Temple–Kato bounds from the top down for a particle on the 4-sphere

(a) A particle on the unit 4-sphere has H = −∇² + V with V = −cos θ + (1/2) cos²θ (ħ²/2m = 1), where θ is the angle from a pole. E₀ < E₁ < … are its levels among functions of θ alone. Starting from a crude lower bound on E₂, enclose E₁ and then E₀.
(b) As in (a), with V = −2 cos θ + (1/2) cos²θ.

Bounds are rounded outwards (lower ones down, upper ones up), and energy variances are rounded up. Gaps and percentages come from the rounded numbers as printed.

(a) Here ∇²ψ = ψ″ + 3ψ′ cot θ, with weight sin³θ. With c = cos θ ∈ [−1, 1], V = c²/2 − c.

Without V, level n is n(n + 3). Since
  V + 1/2 = c²/2 − c + 1/2 = (1/2)(1 − c)² ≥ 0
min–max gives E₂ ≥ 10 − 1/2 = 19/2.

Write η for a state's mean energy and σ² for its variance. For χ = −1/12 + c + c²/6, (H − 4)χ = c⁴/12 + c³/3 − c²/24 + c/12. Averaging over the normalized measure, ⟨cⁿ⁺²⟩/⟨cⁿ⟩ = (n + 1)/(n + 5) and odd moments vanish, so ⟨c²⟩ = 1/5, ⟨c⁴⟩ = 3/35, ⟨c⁶⟩ = 1/21 and ⟨c⁸⟩ = 1/33. Then
  ‖χ‖² = ⟨c⁴/36 + c³/3 + 35c²/36 − c/6 + 1/144⟩ = 1/420 + 7/36 + 1/144 = 1027/5040
  (χ, (H − 4)χ) = ⟨c⁶/72 + 5c⁵/36 + 23c⁴/72 − c³/18 + 25c²/288 − c/144⟩ = 1/1512 + 23/840 + 5/288 = 1373/30240
  ‖(H − 4)χ‖² = ⟨c⁸/144 + c⁷/18 + 5c⁶/48 − c⁵/72 + 11c⁴/192 − c³/144 + c²/144⟩ = 1/4752 + 5/1008 + 11/2240 + 1/720 = 7631/665280
so η₁ = 4 + (1373/30240)/(1027/5040) = 26021/6162 and σ₁² = (7631/665280)/(1027/5040) − (1373/6162)² < 0.00665. As (H − E₁)(H − 19/2) ≥ 0, E₁ ≥ 26021/6162 − 0.00665/(19/2 − 26021/6162) > 4.22155.

Now E₁ ≥ 21/5 serves in Temple's inequality for the lowest level. For ψ = 1 + c/4, Hψ = c³/8 + c²/4. With the same moments,
  ‖ψ‖² = ⟨c²/16 + c/2 + 1⟩ = 1/80 + 1 = 81/80
  (ψ, Hψ) = ⟨c⁴/32 + 3c³/16 + c²/4⟩ = 3/1120 + 1/20 = 59/1120
  ‖Hψ‖² = ⟨c⁶/64 + c⁵/16 + c⁴/16⟩ = 1/1344 + 3/560 = 41/6720
so η = (59/1120)/(81/80) = 59/1134 and σ² = (41/6720)/(81/80) − (59/1134)² < 0.00332. Thus E₀ ≥ 59/1134 − 0.00332/(21/5 − 59/1134) > 0.05122.

Since E₀ ≤ 59/1134, also (H − 59/1134)(H − E₁) ≥ 0, and χ gives Kato's E₁ ≤ 26021/6162 + 0.00665/(26021/6162 − 59/1134) < 4.22442.

So 0.05122 ≤ E₀ ≤ 0.05203, a gap of 0.15% of the zero-point energy (0.552). Numerically (uncertified) E₀ ≈ 0.051636. On the same scale the lower bound misses it by 0.075%, and the upper by 0.071%. The interval 4.22155 ≤ E₁ ≤ 4.22442, around the numerical 4.222495, is 0.069% of the numerical spacing.

(b) With c = cos θ ∈ [−1, 1], V = c²/2 − 2c.

Without V, level n is n(n + 3). Since
  V + 3/2 = c²/2 − 2c + 3/2 = (1 − c)(3/2 − c/2) ≥ 0
min–max gives E₂ ≥ 10 − 3/2 = 17/2.

For χ = −1/6 + c + c²/3, (H − 4)χ = c⁴/6 − c³/6 − c²/12 + c/3. Averaging over the normalized measure, ⟨cⁿ⁺²⟩/⟨cⁿ⟩ = (n + 1)/(n + 5) and odd moments vanish, so ⟨c²⟩ = 1/5, ⟨c⁴⟩ = 3/35, ⟨c⁶⟩ = 1/21 and ⟨c⁸⟩ = 1/33. Then
  ‖χ‖² = ⟨c⁴/9 + 2c³/3 + 8c²/9 − c/3 + 1/36⟩ = 1/105 + 8/45 + 1/36 = 271/1260
  (χ, (H − 4)χ) = ⟨c⁶/18 + c⁵/9 − 2c⁴/9 + c³/18 + 25c²/72 − c/18⟩ = 1/378 − 2/105 + 5/72 = 401/7560
  ‖(H − 4)χ‖² = ⟨c⁸/36 − c⁷/18 + 5c⁵/36 − 5c⁴/48 − c³/18 + c²/9⟩ = 1/1188 − 1/112 + 1/45 = 2351/166320
so η₁ = 4 + (401/7560)/(271/1260) = 6905/1626 and σ₁² = (2351/166320)/(271/1260) − (401/1626)² < 0.00491. As (H − E₁)(H − 17/2) ≥ 0, E₁ ≥ 6905/1626 − 0.00491/(17/2 − 6905/1626) > 4.24546.

Now E₁ ≥ 21/5 serves in Temple's inequality for the lowest level. For ψ = 1 + 5c/12, Hψ = 5c³/24 − c²/3 − c/3. With the same moments,
  ‖ψ‖² = ⟨25c²/144 + 5c/6 + 1⟩ = 5/144 + 1 = 149/144
  (ψ, Hψ) = ⟨25c⁴/288 + 5c³/72 − 17c²/36 − c/3⟩ = 5/672 − 17/180 = −877/10080
  ‖Hψ‖² = ⟨25c⁶/576 − 5c⁵/36 − c⁴/36 + 2c³/9 + c²/9⟩ = 25/12096 − 1/420 + 1/45 = 265/12096
so η = (−877/10080)/(149/144) = −877/10430 and σ² = (265/12096)/(149/144) − (877/10430)² < 0.0142. Thus E₀ ≥ −877/10430 − 0.0142/(21/5 + 877/10430) > −0.08740.

Since E₀ ≤ −877/10430, also (H + 877/10430)(H − E₁) ≥ 0, and χ gives Kato's E₁ ≤ 6905/1626 + 0.00491/(6905/1626 + 877/10430) < 4.24776.

So −0.08740 ≤ E₀ ≤ −0.08408, a gap of 0.24% of the zero-point energy (1.41). Numerically (uncertified) E₀ ≈ −0.086847. On the same scale the lower bound misses it by 0.039%, and the upper by 0.20%. The interval 4.24546 ≤ E₁ ≤ 4.24776, around the numerical 4.246946, is 0.053% of the numerical spacing. Note that η₁ ≈ 4.246617 lies below E₁, so it is no upper bound.